Certifying the spin gap of s-indacene in the Hubbard model

The molecule is C₁₂H₈, with the SMILES C1=CC2=CC3=CC=CC3=CC2=C1. Its 12 carbons, numbered in that order, have one π orbital each, and the 14 bonds are 1–2–…–12, 1–12, 3–11 and 5–9. The Hamiltonian is H = −Σ tᵢⱼhᵢⱼ + U Σ nᵢ↑nᵢ↓, where hᵢⱼ = Σσ (c†ᵢσ cⱼσ + h.c.) hops along a bond. The hopping tᵢⱼ is 0.9 on 3–11 and 5–9, and 1 on the other bonds, with U = 2.

For 12 π electrons in this finite lattice model, E(S) is the lowest energy with total spin S. Which spin lies lowest, and by how much?

Bounds are rounded outwards (lower ones down, upper ones up). Gaps and percentages come from the rounded numbers.

The Hückel levels are −2.38512, −1.96158, −1.33955, −1.12740, −0.64659, −0.56437, 0, 0.83853, 1.54659, 1.62595, 1.77399 and 2.23955, so 12 free electrons close a shell below a gap of 0.56437. Atom by atom, the frontier orbitals are (0.44, 0.12, −0.37, 0, 0.37, −0.12, −0.44, −0.12, 0.37, 0, −0.37, 0.12) at −0.56437 and (0, 0.41, 0, −0.41, 0, 0.41, 0, −0.41, 0, 0.41, 0, −0.41) at 0. The odd ring on atoms 1, 2, 3, 11 and 12 puts the graph outside Lieb's theorem. The table has the first four of the seven possible spins.

S | multiplets | free electrons | E(S) ≤ (Lanczos vector)
0 | 226,512 | −16.05 | −10.756
1 | 382,239 | −15.48 | −10.431
2 | 196,625 | −14.00 | −9.288
3 | 44,044 | −11.33 | −7.451

The trial states suggest Δ = E(1) − E(0) ≈ 0.325, but a positive lower bound on Δ needs a lower bound on E(1) above −10.756. We minimize ⟨H⟩ over moments for which ⟨A†B⟩ is a positive semidefinite matrix, and verify the dual solution in interval arithmetic. The sector enters as ⟨A†Z⟩ = 0 for Z = Σnᵢ − 12 and the total Sᶻ − S and S⁺, which annihilate a multiplet's top state. Moments are averaged over the four permutations of the atoms that preserve H. Rung 0 draws A and B from 1, cᵢσ, nᵢ, nᵢ↑nᵢ↓, cᵢ↑cᵢ↓ and the spins Sᵢ, and each later rung adds a family, all together with adjoints, spin-rotated images and i ↔ j.

rung | added | moments | seconds | E(0) ≥ | E(1) ≥ | Δ ≥ | Δ ≤
0 | – | 147 and 261 | 0.4 | −15.883 | −15.444 | −4.688 | 5.452
1 | nᵢ↓cᵢ↑ on the 12 atoms | 202 and 371 | 0.4 | −11.571 | −11.143 | −0.387 | 1.140
2 | Sᶻᵢcⱼ↑ + S⁻ᵢcⱼ↓ on the 14 bonds | 439 and 859 | 2.4 | −11.159 | −10.813 | −0.057 | 0.728
3 | Sᶻᵢcₖ↑ + S⁻ᵢcₖ↓ on the 20 pairs i, k two bonds apart | 1034 and 2157 | 17 | −10.974 | −10.695 | 0.061 | 0.543
4 | c†ᵢσ cⱼσ′ and cᵢσ cⱼσ′ on the 14 bonds | 1287 and 2812 | 31 | −10.974 | −10.692 | 0.064 | 0.543
5 | nᵢcⱼ↑ on the 14 bonds | 1842 and 3953 | 82 | −10.967 | −10.670 | 0.086 | 0.536

Rung 3 is the first to prove Δ > 0, and the last bracket is 138% as wide as the expected gap. For the other spins, rung 1 without the condition on S⁺ gives E(S) ≥ −9.986 for all S ≥ 2. So the ground state is a singlet, and these bounds put every other spin at least 0.086 higher. The differences of each rung's two lower bounds, 0.428, 0.346, 0.279, 0.282 and 0.297 from rung 1 on, are only estimates. At rung 3, a rotation-invariant mixture with only ⟨S²⟩ ≥ 2 has 1034 moments and gives E(1) ≥ −10.975, a loss of 0.280. Keeping Sᶻ = 1 but dropping the condition on S⁺ gives −10.696, a loss of 0.001.

Some uncertified moments at rung 5, beside the symmetry-averaged trial states', are:

moment | S = 0, optimum | S = 0, trial | S = 1, optimum | S = 1, trial
⟨Sᶻ₁⟩ | 0.000 | 0.000 | 0.036 | −0.060
⟨Sᶻ₂⟩ | 0.000 | 0.000 | 0.147 | 0.219
⟨Sᶻ₃⟩ | 0.000 | 0.000 | 0.044 | 0.018
⟨Sᶻ₄⟩ | 0.000 | 0.000 | 0.081 | 0.085
⟨h₁₂⟩ | 1.201 | 1.239 | 1.157 | 1.234
⟨h₂₃⟩ | 1.022 | 0.988 | 0.970 | 0.780
⟨h₃₄⟩ | 1.167 | 1.176 | 1.149 | 1.171
⟨h₃,₁₁⟩ | 0.818 | 0.892 | 0.791 | 1.028
electrons per orbital at −1.12740 | 1.936 | 1.933 | 1.930 | 1.927
electrons per orbital at −0.64659 | 1.841 | 1.856 | 1.475 | 1.015
electrons per orbital at −0.56437 | 1.722 | 1.935 | 1.453 | 1.917
electrons per orbital at 0.00000 | 0.367 | 0.163 | 0.932 | 0.992

For other values of U the first rungs give these lower bounds on Δ.

U | E(0) ≤ | E(1) ≤ | difference | rung 1 | rung 2 | rung 3
1 | −13.200 | −12.738 | 0.462 | 0.188 | 0.304 | 0.366
4 | −7.223 | −7.100 | 0.123 | −1.204 | −0.562 | −0.366
8 | −4.120 | −3.995 | 0.125 | −1.229 | −0.518 | −0.313
16 | −2.143 | −2.074 | 0.069 | −0.762 | −0.292 | −0.152